Casimir bounds for a Heisenberg magnet in a field on a triangle with a tail

Site i has spin sᵢ and spin vector Sᵢ (ħ = 1). Enclose the lowest eigenvalue E₀ of
  H = S₁·S₂ + S₁·S₃ + S₂·S₃ + 2S₃·S₄ − 3Σᵢ Sᵢᶻ, with spin 3/2 on sites 1 and 2; 1/2 on sites 3 and 4

Bounds are rounded outwards (lower ones down, upper ones up). Percentages come from the rounded numbers as printed.

Giving each term its own lowest eigenvalue, E₀ ≥ −79/4. Larger blocks can do better, and the addition of angular momenta solves some of them.

If the spins of two groups of sites add up to p ≥ q, the scalar product of their spin vectors is at least −q(p + 1). Two groups of sites whose spins add up to p and q have, at total spin S, a scalar product of at least [S(S+1) − p(p+1) − q(q+1)]/2. When a block's field μ equals one of its allowed values of S, S(S+1)/2 − μS is least there. Allowing single bonds to take shares of the field, write H as the sum of the left sides in
  −S₄ᶻ ≥ −1/2
  (1/2)[S₁·S₂ − 2(S₁ + S₂)ᶻ] ≥ (1/2)[(6 − 2·(15/4))/2 − 4] = −19/8
  (1/2)[S₁·S₂ − 3(S₁ + S₂)ᶻ] ≥ (1/2)[(12 − 2·(15/4))/2 − 9] = −27/8
  (3/4)S₁·S₃ ≥ −(3/4)·(1/2)·(5/2) = −15/16
  (1/4)[S₁·S₃ − 2(S₁ + S₃)ᶻ] ≥ (1/4)[(6 − 15/4 − 3/4)/2 − 4] = −13/16
  (3/4)S₂·S₃ ≥ −15/16
  (1/4)[S₂·S₃ − 2(S₂ + S₃)ᶻ] ≥ −13/16
  2[S₃·S₄ − (S₃ + S₄)ᶻ] ≥ 2[(2 − 2·(3/4))/2 − 1] = −3/2
The shared terms add up: −1 − 2 = −3 for S₄ᶻ; 1/2 + 1/2 = 1 for S₁·S₂; −(1/2)·2 − (1/2)·3 − (1/4)·2 = −3 for S₁ᶻ, S₂ᶻ; 3/4 + 1/4 = 1 for S₁·S₃, S₂·S₃; −(1/4)·2 − (1/4)·2 − 2 = −3 for S₃ᶻ. So E₀ ≥ −45/4 = −11.25.

Allowing stars (a site with some of its neighbours), write H as the sum of the left sides in
  (25/31)(−S₄ᶻ) ≥ −25/62
  (21/31)[S₁·S₂ − 3(S₁ + S₂)ᶻ] ≥ (21/31)[(12 − 2·(15/4))/2 − 9] = −567/124
  (58/31)[S₃·S₄ − (S₃ + S₄)ᶻ] ≥ (58/31)[(2 − 2·(3/4))/2 − 1] = −87/62
  (5/31)[S₁·(S₂ + S₃) − (5/2)(S₁ + S₂ + S₃)ᶻ] ≥ (5/31)[(35/4 − 15/4 − 6)/2 − 25/4] = −135/124
  (5/31)[S₂·(S₁ + S₃) − (5/2)(S₁ + S₂ + S₃)ᶻ] ≥ −135/124
  (24/31)S₃·(S₁ + S₂) ≥ −(24/31)·(1/2)·4 = −48/31
  (2/31)[S₃·(S₁ + S₄) − (5/2)(S₁ + S₃ + S₄)ᶻ] ≥ (2/31)[(35/4 − 3/4 − 6)/2 − 25/4] = −21/62
  (2/31)[S₃·(S₂ + S₄) − (5/2)(S₂ + S₃ + S₄)ᶻ] ≥ −21/62
Here −25/31 − 58/31 − (2/31)·(5/2) − (2/31)·(5/2) = −3 for S₄ᶻ; 21/31 + 5/31 + 5/31 = 1 for S₁·S₂; −(21/31)·3 − (5/31)·(5/2) − (5/31)·(5/2) − (2/31)·(5/2) = −3 for S₁ᶻ, S₂ᶻ; 58/31 + 2/31 + 2/31 = 2 for S₃·S₄; −58/31 − (5/31)·(5/2) − (5/31)·(5/2) − (2/31)·(5/2) − (2/31)·(5/2) = −3 for S₃ᶻ; 5/31 + 24/31 + 2/31 = 1 for S₁·S₃, S₂·S₃. So E₀ ≥ −1337/124 ≥ −10.7823.

Over all pairs of a group with total spin S, Σ Sᵢ·Sⱼ = [S(S+1) − Σ sᵢ(sᵢ+1)]/2. Allowing fully connected groups, write H as the sum of the left sides in
  (50/43)(−S₄ᶻ) ≥ −25/43
  (23/43)[S₁·S₂ − 3(S₁ + S₂)ᶻ] ≥ (23/43)[(12 − 2·(15/4))/2 − 9] = −621/172
  (59/43)[S₃·S₄ − (S₃ + S₄)ᶻ] ≥ (59/43)[(2 − 2·(3/4))/2 − 1] = −177/172
  (4/43)[S₃·(S₁ + S₄) − (5/2)(S₁ + S₃ + S₄)ᶻ] ≥ (4/43)[(35/4 − 3/4 − 6)/2 − 25/4] = −21/43
  (4/43)[S₃·(S₂ + S₄) − (5/2)(S₂ + S₃ + S₄)ᶻ] ≥ −21/43
  (19/43)S₃·(S₁ + S₂ + S₄) ≥ −(19/43)·(1/2)·(9/2) = −171/172
  (20/43)[S₁·S₂ + S₁·S₃ + S₂·S₃ − (5/2)(S₁ + S₂ + S₃)ᶻ] ≥ (20/43)[(35/4 − 2·(15/4) − 3/4)/2 − 25/4] = −120/43
Here −50/43 − 59/43 − (4/43)·(5/2) − (4/43)·(5/2) = −3 for S₄ᶻ; 23/43 + 20/43 = 1 for S₁·S₂; −(23/43)·3 − (4/43)·(5/2) − (20/43)·(5/2) = −3 for S₁ᶻ, S₂ᶻ; 59/43 + 4/43 + 4/43 + 19/43 = 2 for S₃·S₄; −59/43 − (4/43)·(5/2) − (4/43)·(5/2) − (20/43)·(5/2) = −3 for S₃ᶻ; 4/43 + 19/43 + 20/43 = 1 for S₁·S₃, S₂·S₃. So E₀ ≥ −1717/172 ≥ −9.9826.

For an upper bound, take the state with
  S₁ + S₂ + S₄ (spin 7/2) and S₃ coupled to spin 3 up, with scalar product −9/4 and ⟨S₁ᶻ⟩ = ⟨S₂ᶻ⟩ = 81/56, ⟨S₃ᶻ⟩ = −3/8, ⟨S₄ᶻ⟩ = 27/56
In a group of sites at its largest spin p, Sᵢ acts as sᵢ/p times the group's spin, and an inner bond gives sᵢsⱼ. The moments follow from a rule: if spins p and q are coupled to total spin S with Sᶻ = S, the first has the mean z component [S(S+1) + p(p+1) − q(q+1)]/(2S + 2). This gives ⟨H⟩ = 9/4 − 27/28 − 27/28 + 2·(−9/28) − 3·3 = −261/28 ≤ −9.3214.

Hence −9.9826 ≤ E₀ ≤ −9.3214, a gap of 7.1% of the trial energy's depth below the spectrum's mean (at 0). Numerically (uncertified) E₀ ≈ −9.3875, so the lower bound has 90% of the slack.